Weighted Anderson clusters for a spin-½ Heisenberg strip with three sites, one triangle and one square per cell

Each cell n ∈ ℤ has spins aₙ, bₙ and cₙ of length ½ (ħ = 1), and

H = Σₙ [−aₙ·bₙ + aₙ·cₙ + cₙ·bₙ₊₁ + aₙ·bₙ₊₁ + bₙ·cₙ₊₁ + cₙ·aₙ₊₂].

Bound the ground-state energy per cell, e, by sharing each coupling among its copies in a finite cluster, equally and then optimally.

Gaps come from the printed, rounded bounds.

If the translates of K add up to H, then e is at least K's lowest level. All bounds are verified and rounded outwards. On the consecutive sites c₁, a₂, b₂, c₂, a₃, b₃, c₃ (written c₁…c₃), equal shares give

K = −(1/2) (a₂·b₂ + a₃·b₃) + (1/2) (a₂·c₂ + a₃·c₃ + c₁·b₂ + c₂·b₃) + a₂·b₃ + b₂·c₃ + c₁·a₃.

The sectors of K begin at −2.395 for total spin ½ (14 multiplets), −1.534 for 3/2 (14), −0.406 for 5/2 (6) and 1 for 7/2 (1). So e ≥ −2.395.

The lowest multiplet has ⟨a₂·c₂⟩ = −0.001 and ⟨a₃·c₃⟩ = −0.24; ⟨c₁·b₂⟩ = −0.24 and ⟨c₂·b₃⟩ = −0.001. To first order, moving part of a positive coupling to a copy with a higher mean raises the level. Optimizing and rounding gives

K = −0.5 a₂·b₂ − 0.5 a₃·b₃ + 0.9 a₂·c₂ + 0.1 a₃·c₃ + 0.1 c₁·b₂ + 0.9 c₂·b₃ + a₂·b₃ + b₂·c₃ + c₁·a₃.

The sectors of K begin at −2.2971 for total spin ½, −1.360 for 3/2, −0.305 for 5/2 and 1 for 7/2. So e ≥ −2.298. This cluster's −2.297 in the table below uses the shares before rounding.

Matrix-product states of bond dimension χ give e ≤ −1.150 (χ = 2), −1.355 (χ = 4), −1.423 (χ = 8), −1.429 (χ = 16), −1.431 (χ = 32) and −1.477 (χ = 48). For 10 of the 22 clusters tried, picked by their results, the table has the lower bound with equal shares, that level's total spin, and the bound with optimized shares. A gap is the distance to −1.477 as a fraction of |e| ≈ 1.477.

cluster | spins | states | equal shares | total spin | gap | optimized | gap | time
c₁…c₃ | 7 | 128 | −2.395 | ½ | 62% | −2.297 | 56% | 0.04 s
a₁…b₃ | 8 | 256 | −2.294 | 0 | 55% | −2.292 | 55% | 0.08 s
b₁…a₄ | 9 | 512 | −2.282 | ½ | 55% | −1.857 | 26% | 0.1 s
a₁…a₄ | 10 | 1024 | −1.948 | 1 | 32% | −1.767 | 20% | 0.3 s
b₁…b₄ | 10 | 1024 | −1.948 | 1 | 32% | −1.767 | 20% | 0.3 s
c₁…c₄ | 10 | 1024 | −1.930 | 1 | 31% | −1.912 | 29% | 0.2 s
a₁…b₄ | 11 | 2048 | −1.838 | ½ | 24% | −1.694 | 15% | 0.4 s
a₁…c₄ | 12 | 4096 | −1.859 | 0 | 26% | −1.681 | 14% | 0.8 s
a₁…a₅ | 13 | 8192 | −1.773 | ½ | 20% | −1.660 | 12% | 0.9 s
a₁…b₅ | 14 | 16384 | −1.700 | 1 | 15% | −1.641 | 11% | 3 s

So −1.641 ≤ e ≤ −1.477. The lower bound comes from the row a₁…b₅, by a separate certificate that is not printed. Optimized, a₁…b₄ already beats the −1.700 of 14 spins with equal shares. On a₁…b₄ optimizing gains 0.144. With the rest kept equal, reweighting aₙ·bₙ alone recovers under 0.1% of the unrounded gain; aₙ·cₙ, cₙ·bₙ₊₁, aₙ·bₙ₊₁, bₙ·cₙ₊₁ and cₙ·aₙ₊₂ alone, 99.8%.

On a₁…b₅, the rounded shares below, listed from left to right, prove e ≥ −1.642. This cluster's −1.641 in the table above uses the shares before rounding. At the optimum, some state of the lowest level gives all copies of a term one mean. The means are uncertified.

term | copies' means at equal shares | new shares | common mean at the optimum | trial state
aₙ·bₙ | 0.09, 0.12, 0.09, 0.12, 0.09 | −0.15, −0.26, −0.18, −0.26, −0.15 | 0.107 | 0.116
aₙ·cₙ | −0.15, −0.19, −0.05, 0.01 | 0.19, 0.28, 0.24, 0.29 | −0.080 | −0.144
cₙ·bₙ₊₁ | 0.01, −0.05, −0.19, −0.15 | 0.29, 0.24, 0.27, 0.2 | −0.080 | −0.144
aₙ·bₙ₊₁ | −0.51, −0.27, −0.27, −0.51 | 0.3, 0.2, 0.2, 0.3 | −0.444 | −0.271
bₙ·cₙ₊₁ | −0.54, −0.36, −0.62 | 0.34, 0.55, 0.11 | −0.465 | −0.401
cₙ·aₙ₊₂ | −0.62, −0.36, −0.54 | 0.11, 0.55, 0.34 | −0.465 | −0.401

Periodic rings have the uncertified energies per cell −1.4837 for 3 cells (inside [−1.641, −1.477]), −1.4259 for 4 (above) and −1.5313 for 5 (inside).

With coupling J on aₙ·cₙ, cₙ·bₙ₊₁, aₙ·bₙ₊₁, bₙ·cₙ₊₁ and cₙ·aₙ₊₂, the cluster c₁…c₃ has these rounded best shares. The upper bounds use χ ≤ 16.

J | equal-share bound | shares of aₙ·bₙ | aₙ·cₙ | cₙ·bₙ₊₁ | e ≥ | e ≤
0.25 | −0.687 | −0.5, −0.5 | 0.18, 0.07 | 0.08, 0.17 | −0.681 | −0.521
0.5 | −1.238 | −0.5, −0.5 | 0.4, 0.1 | 0.1, 0.4 | −1.204 | −0.817
1.5 | −3.569 | −0.5, −0.5 | 1.5, 0 | 0, 1.5 | −3.422 | −2.050
2 | −4.747 | −0.5, −0.5 | 2, 0 | 0, 2 | −4.537 | −2.675